Ising star of seven spins with a staggered mode

With Pauli matrices X, Y, Z, and no cut-off on the quanta, whose energy is the unit,
H = h + a†a + gV(a + a†), g = 0.3,
h = X₁ + X₂ + X₃ + X₄ + X₅ + X₆ + X₇ − 0.5(Z₁Z₂ + Z₁Z₃ + Z₁Z₄ + Z₁Z₅ + Z₁Z₆ + Z₁Z₇),
V = Z₁ − Z₂ − Z₃ − Z₄ − Z₅ − Z₆ − Z₇.
Enclose the lowest energy E.

Bounds are rounded outwards (lower ones down, upper ones up). Gaps come from the printed numbers.

h has the lowest level −7.3973. With |A|² = A†A, dropping |a + gV|² leaves h − 0.09V² ≥ −8.207, where
V² = 7 − 2(Z₁Z₂ + Z₁Z₃ + Z₁Z₄ + Z₁Z₅ + Z₁Z₆ + Z₁Z₇ − Z₂Z₃ − Z₂Z₄ − Z₂Z₅ − Z₂Z₆ − Z₂Z₇ − Z₃Z₄ − Z₃Z₅ − Z₃Z₆ − Z₃Z₇ − Z₄Z₅ − Z₄Z₆ − Z₄Z₇ − Z₅Z₆ − Z₅Z₇ − Z₆Z₇).
The bound ignores the commutators
C = [h, V] = −2i(Y₁ − Y₂ − Y₃ − Y₄ − Y₅ − Y₆ − Y₇),
D = [V, C] = −4(X₁ + X₂ + X₃ + X₄ + X₅ + X₆ + X₇),
C†C = 28 − 8(Y₁Y₂ + Y₁Y₃ + Y₁Y₄ + Y₁Y₅ + Y₁Y₆ + Y₁Y₇ − Y₂Y₃ − Y₂Y₄ − Y₂Y₅ − Y₂Y₆ − Y₂Y₇ − Y₃Y₄ − Y₃Y₅ − Y₃Y₆ − Y₃Y₇ − Y₄Y₅ − Y₄Y₆ − Y₄Y₇ − Y₅Y₆ − Y₅Y₇ − Y₆Y₇).

Eigenstates have ⟨[H, Va]⟩ = ⟨(C − V)a − gV²⟩ = 0. Adding cg times this and its adjoint turns the square into |a + g(1 − c)V − gcC|², and leaves h − g²[(1 + c²)V² − c(1 − c)D + c²C†C]. Its lowest level, a lower bound on E for any c, is at least −8.049 at c = 0.1, −8.012 at 0.15, −8.002 at 0.2, −8.020 at 0.25 and −8.067 at 0.3 (near the best of eleven values tried, 50 ms in all). For c = 0.2 the operator is
h − 0.0936V² + 0.0144D − 0.0036C†C = −0.756 + 0.9424(X₁ + X₂ + X₃ + X₄ + X₅ + X₆ + X₇) + 0.0288(Y₁Y₂ + Y₁Y₃ + Y₁Y₄ + Y₁Y₅ + Y₁Y₆ + Y₁Y₇ − Y₂Y₃ − Y₂Y₄ − Y₂Y₅ − Y₂Y₆ − Y₂Y₇ − Y₃Y₄ − Y₃Y₅ − Y₃Y₆ − Y₃Y₇ − Y₄Y₅ − Y₄Y₆ − Y₄Y₇ − Y₅Y₆ − Y₅Y₇ − Y₆Y₇) − 0.3128(Z₁Z₂ + Z₁Z₃ + Z₁Z₄ + Z₁Z₅ + Z₁Z₆ + Z₁Z₇) − 0.1872(Z₂Z₃ + Z₂Z₄ + Z₂Z₅ + Z₂Z₆ + Z₂Z₇ + Z₃Z₄ + Z₃Z₅ + Z₃Z₆ + Z₃Z₇ + Z₄Z₅ + Z₄Z₆ + Z₄Z₇ + Z₅Z₆ + Z₅Z₇ + Z₆Z₇).

The adiabatic bound works with the coordinate q = (a + a†)/2 instead. The zero-point energy of an oscillator of frequency κ gives a†a ≥ (1 − κ²)q² − (1 − κ)/2, and what is left can be minimized at each q. The lowest level of h + 0.6qV is concave in q, so it lies above its chords, and its slope is at most 4.2 in size. At q = 0, ±0.4, …, ±2.8 it is at least −7.398, −7.663, −8.281, −9.083, −9.998, −10.991, −12.043, −13.142. With κ = 0.2 the worst piece is −6.677 − 2.005q + 0.96q² − 0.4, at q ≈ 1.044, so E ≥ −8.124. A finer and wider grid gives −8.109 at κ = 0.2, and a coherent state at q = 1 gives E ≤ −7.664.

Ritz gives −7.639 with 1 quantum, −7.741 with 2, −7.816 with 4 and −7.830650 with 8. From below, E ≥ x if every 128×128 pivot Fₙ = h + n − x − (n + 1)g²VFₙ₊₁⁻¹V is positive, where a completed square shows Fₙ ≥ n/2 for large n. With that and Ritz at 28 quanta, E is in [−7.8307183, −7.8307182] (0.5 s). Relative to the shift from h's level (≈ 0.433) the gaps are 87% (square), 40% (commutator) and 64% (adiabatic).

uncertified means | h | V² | D | C†C
lowest level at c = 0 | −7.13 | 11.95 | 23.68 | 23.10
at c = 0.2 | −7.05 | 12.73 | 22.60 | 23.57
Ritz state, with ⟨a†a⟩ ≈ 0.66 | −6.88 | 12.41 | 21.81 | 31.82

As g varies, with the lower bounds on the left:
g | square | commutator (c) | adiabatic (κ) | E | coherent state
0.075 | −7.437 | −7.422 (0.2) | −7.428 (0.94) | [−7.413, −7.412] | −7.397
0.15 | −7.560 | −7.502 (0.2) | −7.525 (0.75) | [−7.465, −7.464] | −7.397
0.225 | −7.795 | −7.668 (0.2) | −7.713 (0.5) | [−7.576, −7.575] | −7.398
0.3 | −8.207 | −8.002 (0.2) | −8.109 (0.2) | [−7.831, −7.830] | −7.664
0.45 | −10.188 | −9.985 (0.1) | −10.224 (0.05) | [−9.804, −9.803] | −9.733
0.6 | −15.779 | −15.694 (0.05) | −16.042 (0) | [−15.569, −15.568] | −15.539